Ground-state energy of soft matter in 5 dimensions with the contact repulsion max(0, 1 − r/1.8)³

Identical classical particles lie in 5 dimensions at mean density 1, with the pair energy v(r) = max(0, 1 − r/1.8)³. They may coincide. Bound e₀, the infimum of the energy per particle e over all periodic configurations, with any cell and any number of particles in it.

Bounds are rounded outwards (lower ones down, upper ones up). Unless stated otherwise, gaps come from the printed bounds.

Poisson summation gives, for any smooth and rapidly falling radial h,
e = [ĥ(0) − h(0)]/2 + ½ Σ n (v − h)(r) + ½ Σ m ĥ(k),
where n is the mean number of partners at distance r, m ≥ 0 is the Bragg intensity at |k| > 0 (1 for each reciprocal vector of a lattice), and transforms use exp(−2πik·x). The first term is Cohn and Kumar's bound if h ≤ v and ĥ ≥ 0. Numerically v̂(0) = 1.7761, and v̂ stays above −10⁻⁵ up to k = 4.

The best trial crystal from a wider scan, and four of its rivals, with each pair on a site costing v(0) = 1. Both v and e use the unrounded r, and e covers all shells, with the tail bounded.
crystal | per site | first three r (n) on other sites | v(r) | e, at most
A₅* | 1 | 1.092 (12), 1.381 (30), 1.465 (20) | 0.0609, 0.0126, 0.00644 | 0.6217
A₅ | 1 | 1.182 (30), 1.672 (90), 2.048 (140) | 0.0404, 0.000360, 0 | 0.6227
D₅* | 1 | 1.149 (10), 1.284 (32), 1.625 (40) | 0.0474, 0.0235, 0.000927 | 0.6318
D₅* | 2 | 1.32 (20), 1.475 (64), 1.866 (80) | 0.0190, 0.00587, 0 | 0.879
A₅⁺² | 2 | 1.351 (40), 1.56 (60), 2.064 (120) | 0.0155, 0.00237, 0 | 0.882
Thick alternating slabs of two crystals do better: A₅ with 1 per site (volume 0.97 per particle, e ≤ 0.6482) and A₅* with 1 per site (volume 1.01 per particle, e ≤ 0.6126). The lever rule gives them 1/4 and 3/4 of the particles, so e₀ ≤ 0.6215.

A certificate of degree 3. With x = 0.8πr² and y = πk²/0.8, the transform takes x, x², x³ times e⁻ˣ to 2.5 − y, 8.75 − 7y + y², 39.375 − 47.25y + 13.5y² − y³ times 0.8^(−5/2) e⁻ʸ. So
h = (0.537 + 0.0454x + 0.112x² − 0.0174x³) e⁻ˣ has
ĥ = 0.8^(−5/2) (0.945375 − 0.00725y − 0.1229y² + 0.0174y³) e⁻ʸ.
Interval arithmetic proves h ≤ v and ĥ ≥ 0. It's nearly tight at r = 1.02 (v = 0.08137, h = 0.08126), r = 1.63 (v = 0.0008424, h = 0.0008225) and k = 1.1 (ĥ = 4.2×10⁻⁵). With ĥ(0) = 1.6515 it gives e₀ ≥ 0.557.

Higher degrees, verified in the same way, with the best of five widths. Gaps are relative to the correlation energy, 0.2666, by which the upper bound undercuts the 0.8881 of uncorrelated particles. The shells (uncertified) are the first with a weight over 0.001 in the relaxed optimum, the cheapest n, m ≥ 0 that obey Poisson's formula to that degree. No configuration need have them.
degree | x/πr² | r (n) | k (m) | lower bound | gap | seconds (for that width)
3 | 0.8 | 1.016 (11.9), 1.627 (151) | 1.098 (22.2) | 0.5598 | 23% | 0.08
7 | 0.8 | 1.08 (16), 1.589 (106), 2.273 (510) | 1.092 (17.7), 1.622 (118) | 0.5970 | 9.2% | 0.1
15 | 0.8 | 1.078 (15.7), 1.575 (97.8), 2.178 (320) | 1.088 (17), 1.595 (103) | 0.6022 | 7.2% | 0.1
27 | 1 | 1.079 (15.8), 1.575 (97.3), 2.165 (293) | 1.088 (17), 1.593 (102) | 0.6026 | 7.1% | 0.3
41 | 1.5 | 1.079 (15.8), 1.575 (97.3), 2.165 (293) | 1.088 (17), 1.593 (102) | 0.6026 | 7.1% | 0.5
So 0.6026 ≤ e₀ ≤ 0.6215.

The gap, from unrounded values, shell by shell in the best trial state (within a slab, m is multiplied by its density):
crystal, per site | shell | n or m | share of gap
A₅, 1 | r = 1.175 | 30 | 1.7%
A₅, 1 | r = 1.662 | 90 | 3.0%
A₅, 1 | k = 1.099 | 12.4 | 0.1%
A₅, 1 | k = 1.39 | 30.9 | 11.8%
A₅*, 1 | r = 1.094 | 12 | 0.1%
A₅*, 1 | r = 1.384 | 30 | 7.9%
A₅*, 1 | k = 1.18 | 29.7 | 36.2%
A₅*, 1 | k = 1.669 | 89.1 | 6.6%
The density difference between the slabs, which is intensity near k = 0, supplies 1.4%. Farther shells supply 31.2%.

The last h also proves e₀ ≥ 0.8548ρ − 0.2522 at every density ρ.